12 repelling beads joined by 11 springs into a tree

Classical beads a to l move in three dimensions. Each of the springs ab, bc, bk, bl, cd, de, ef, fg, gh, gi, gj has the energy r²/2, and each of the 66 pairs of beads adds 1/r³, r being their distance. Springs can cross. Enclose the lowest energy E₀.

Bounds are rounded outwards (lower ones down, upper ones up), the best c down, and energies in other dimensions up. Unless stated otherwise, gaps come from the printed bounds.

For any w > 0, 1/r³ ≥ m(w) − wr²/2 with m = (5/2)(w/3)^(3/5), and equality at w = 3/r⁵. Giving each pair a weight w leaves Σ m(w) plus a quadratic form in the positions, with the matrix Ω = L − L(w), where L is the springs' graph Laplacian and L(w) that of the weights. So Ω ⪰ 0 proves E₀ ≥ Σ m(w).

Equal weights. The degrees are 1, 4, 2, 2, 2, 2, 4, 1, 1, 1, 1, 1, and det(λ − L) = λ(λ − 1)⁴(λ³ − 8λ² + 16λ − 6)(λ⁴ − 10λ³ + 30λ² − 26λ + 2). Its lowest nonzero root, 0.08503, must cover the eigenvalue 12w of L(w), so w = 0.007085 (rounded down) and E₀ ≥ 4.37.

Paths. There are 11, 16, 9, 8, 7, 6, 9 pairs at graph distances D = 1, 2, 3, 4, 5, 6, 7. Try w = c/D⁵. By Cauchy–Schwarz a pair's r² is at most D times the sum of r² along a shortest path, so it loads each spring there by c/D⁴, shared equally among such paths. The loads, divided by c, are
bc fg: 1 + 4/16 + 4/81 + 4/256 + 4/625 + 6/1296 + 9/2401 = 1.3298
cd ef: 1 + 2/16 + 5/81 + 5/256 + 7/625 + 6/1296 + 9/2401 = 1.2258
de: 1 + 2/16 + 3/81 + 8/256 + 7/625 + 6/1296 + 9/2401 = 1.2129
ab bk bl gh gi gj: 1 + 3/16 + 1/81 + 1/256 + 1/625 + 1/1296 + 3/2401 = 1.2074
Loads up to 1 keep Ω ⪰ 0, so c ≈ 0.7520. The unrounded c gives m ≈ 1.0899, 0.1362, 0.0404, 0.0170, 0.0087, 0.0050, 0.0032 and E₀ ≥ 14.78. Testing Ω directly allows c = 0.8154, for 15.52.

Free weights. E is convex in the Gram matrix of the beads, so its minimum in 11 dimensions is easy to find, and its unrounded distances give the best w, here rounded down.
pairs | D | r | w | m | r in 3D
ab bk bl gh gi gj | 1 | 1.326 | 0.73 | 1.07068 | 1.33
bc fg | 1 | 1.360 | 0.644 | 0.99311 | 1.36
cd ef | 1 | 1.305 | 0.793 | 1.12520 | 1.30
de | 1 | 1.298 | 0.812 | 1.14130 | 1.30
ac ck cl fh fi fj | 2 | 2.229 | 0.0545 | 0.22569 | 2.23
ak al hi hj ij kl | 2 | 2.128 | 0.0686 | 0.25910 | 2.13
bd eg | 2 | 2.665 | 0.0223 | 0.13202 | 2.66
ce df | 2 | 2.603 | 0.025 | 0.14139 | 2.60
ad dk dl eh ei ej | 3 | 3.395 | 0.00665 | 0.06388 | 3.39
be dg | 3 | 3.963 | 0.00306 | 0.04010 | 3.96
cf | 3 | 3.908 | 0.00329 | 0.04188 | 3.91
ae dh di dj ek el | 4 | 4.629 | 0.00141 | 0.02519 | 4.63
bf cg | 4 | 5.268 | 0.000739 | 0.01709 | 5.27
af ch ci cj fk fl | 5 | 5.897 | 0.00042 | 0.01218 | 5.90
bg | 5 | 6.628 | 0.000234 | 0.00857 | 6.63
ag bh bi bj gk gl | 6 | 7.233 | 0.000151 | 0.00659 | 7.23
ah ai aj hk hl ik il jk jl | 7 | 7.823 | 0.000102 | 0.00521 | 7.73–8.01
Ω has the diagonal 0.069, 1.139, 0.369, 0.32, 0.32, 0.369, 1.139, 0.069, 0.069, 0.069, 0.069, 0.069, and exact elimination finds only the positive pivots 0.07, 0.09, 0.09, 0.1, 0.112, 0.120, 0.299, 0.0005, 0.0004, 0.0001, 0.0004. So E₀ ≥ 16.1163. Weights of 14 digits (0.02 s) give 16.123651, and with the best of 150 descents in 3D,
16.123651 ≤ E₀ ≤ 16.123693.

Relative to the upper bound, the gap is 73% with equal weights, 8.3% with paths, 3.7% with the best c and 0.00026% with free weights. The relaxed optimum spans 5 dimensions (numerically), with Σx² = 118, 2.27, 2.27, 2.27, 2.27 along its principal axes. The trial has Σx² = 118, 4.53, 4.53. Of the gap, from unrounded values, under 0.1% is the quadratic form Ω, and the tangents lose over 99.9%, led by the row of ah (over 99.9%). The best energies found in 1D (31.0960) and in 2D (16.3931) obey the same bound.